Quantum bond vibrations in a C₁₈H₁₂ skeleton with one five-membered ring, two six-membered rings and one seven-membered ring

In a Su–Schrieffer–Heeger model without Coulomb terms, 18 π electrons in all, each of spin ½, move on 18 carbon atoms, bonded along 1–2–3–4–5–6–7–8–9–10–11–12–13–14–15–1, 3–13, 5–11, 9–18–17–16–10. The one-electron matrix h has −t on each of the 21 bonds, and each t is the coordinate of its own untruncated oscillator, with the potential (t − 1)²/κ and the quantum ω. In units of an unstrained bond's hopping, κ = 0.6 and ω = 0.2. Enclose the ground energy E, counted from the free oscillators' zero-point energy.

Bounds are rounded outwards (lower ones down, upper ones up), and both terms of a bond's energy are rounded so as to lower it. The tables' gaps come from the printed numbers.

At t = 1, det(x + h) = x¹⁸ − 21x¹⁶ + 180x¹⁴ − 2x¹³ − 819x¹² + 26x¹¹ + 2155x¹⁰ − 126x⁹ − 3346x⁸ + 292x⁷ + 2990x⁶ − 340x⁵ − 1421x⁴ + 188x³ + 300x² − 40x − 16. The occupied Hückel levels are −2.478, −2.191, −1.783, −1.547, −1.294, −1.149, −0.919, −0.581, −0.439, which give −24.762. A Lewis structure that doubles 1–15, 2–3, 4–5, 6–7, 8–9, 10–16, 11–12, 13–14, 17–18, at t = 1.6, gives E ≤ −9·2.6 = −23.4.

At any geometry the electrons' energy is at least −tr|X|, with X = h − μ, and tr|X| ≤ tr(A + XA⁻¹X)/2 for every matrix A > 0. That is quadratic in the t's, so H lies above a set of softened harmonic oscillators. For μ = 0 and a diagonal A, each atom adds −A/2. A bond gains −ct², with c the mean of 1/A on its two atoms, and its ground energy is −c/(1 − κc) + (ω/2)(√(1 − κc) − 1).
A = 2.1, as in McClelland's bound, gives E ≥ −18·1.05 − 21(0.6667 + 0.0155) = −33.2262. Better, take A = 2 on the twelve atoms with two bonds and 2.4 on the six atoms with three bonds:
seven bonds of type 2–2: c = 1/2, 1 − κc = 7/10, energy −0.7143 − 0.0164
ten bonds of type 2–3: c = 11/24, 1 − κc = 29/40, energy −0.6322 − 0.0149
four bonds of type 3–3: c = 5/12, 1 − κc = 3/4, energy −0.5556 − 0.0134
So E ≥ −(12·2 + 6·2.4)/2 − 7·0.7307 − 10·0.6471 − 4·0.569 = −33.0619.

From above, relaxing the bonds to t = 1 + κp, with p the bond order, moves the levels to −3.31, −2.95, −2.43, −2.14, −1.79, −1.53, −1.26, −0.81, −0.67, at an elastic cost of 4.515. From the unrounded levels, that determinant gives E ≤ −29.251, and mixing in states with one phonon and one electron–hole pair gives E ≤ −29.371 (30 ms). The unrounded levels' HOMO–LUMO gap goes from 0.634 to 0.989. The tables give upper minus lower bound relative to the upper bound's gain over Hückel, here 4.609. The choice A = |X|, with μ at the Fermi level, makes the inequality exact at one geometry. At the relaxed one its diagonal is 1.85, 1.79, 2.14, 1.70, 2.12, 1.71, 1.84, 1.72, 2.07, 2.02, 2.09, 1.71, 2.14, 1.79, 1.85, 1.72, 1.80, 1.71. The first two rows are worked above, and each later bound is a separate certificate with a full matrix A.
A | E ≥ | gap
a number | −33.2262 | 84%
by number of bonds | −33.0619 | 80%
|X| with every t ≈ 1.35 | −29.903 | 12%
|X| at the relaxed geometry | −29.796 | 9.2%
optimized (40 ms) | −29.772 | 8.7%

At the relaxed geometry the comparison potential touches the true one and is convex, so for classical nuclei that geometry is the global minimum (to 10⁻⁶ in energy). The optimized A leaves frequencies of 0.62 to 0.87 times ω. Against the determinant it loses 0.521, 3.5% of that in the potential's minimum and 96.5% in zero-point energy, while the phonon admixture gains 0.120. Uncertified:
bonds | Hückel p | relaxed t | mean t in the lower bound
1–2 | 0.73 | 1.46 | 1.44
1–15 | 0.59 | 1.33 | 1.34
2–3 | 0.54 | 1.31 | 1.31
3–4 | 0.59 | 1.36 | 1.35
3–13 | 0.49 | 1.30 | 1.30
4–5 | 0.62 | 1.39 | 1.37
5–6 | 0.52 | 1.29 | 1.29
5–11 | 0.48 | 1.29 | 1.28
6–7, 17–18 | 0.70 | 1.44 | 1.42
7–8 | 0.62 | 1.34 | 1.35
8–9 | 0.61 | 1.40 | 1.37
9–10 | 0.43 | 1.24 | 1.25
9–18 | 0.55 | 1.31 | 1.31
10–11 | 0.46 | 1.26 | 1.26
10–16 | 0.65 | 1.42 | 1.40
11–12 | 0.64 | 1.40 | 1.39
12–13 | 0.58 | 1.35 | 1.34
13–14 | 0.55 | 1.31 | 1.32
14–15 | 0.73 | 1.45 | 1.44
16–17 | 0.61 | 1.34 | 1.35

one change | range of relaxed t | E ≥, relaxed A | E ≥, optimized A | E ≤ | gap
ω = 0.03 | as above | −29.334 | −29.333 | −29.271 | 1.4%
ω = 0.3 | as above | −30.068 | −30.019 | −29.422 | 13%
ω = 0.5 | as above | −30.612 | −30.493 | −29.511 | 21%
ω = 1 | as above | −31.972 | −31.598 | −29.689 | 39%
κ = 0.1 | 1.04 to 1.07 | −25.614 | −25.612 | −25.533 | 10%
κ = 0.2 | 1.08 to 1.15 | −26.459 | −26.454 | −26.302 | 9.9%
κ = 0.3 | 1.12 to 1.22 | −27.299 | −27.290 | −27.070 | 9.5%
κ = 1.2 | 1.42 to 1.98 | −34.732 | −34.677 | −33.989 | 7.5%
κ = 1.5 | 1.48 to 2.28 | unstable | −37.126 | −36.328 | 6.9%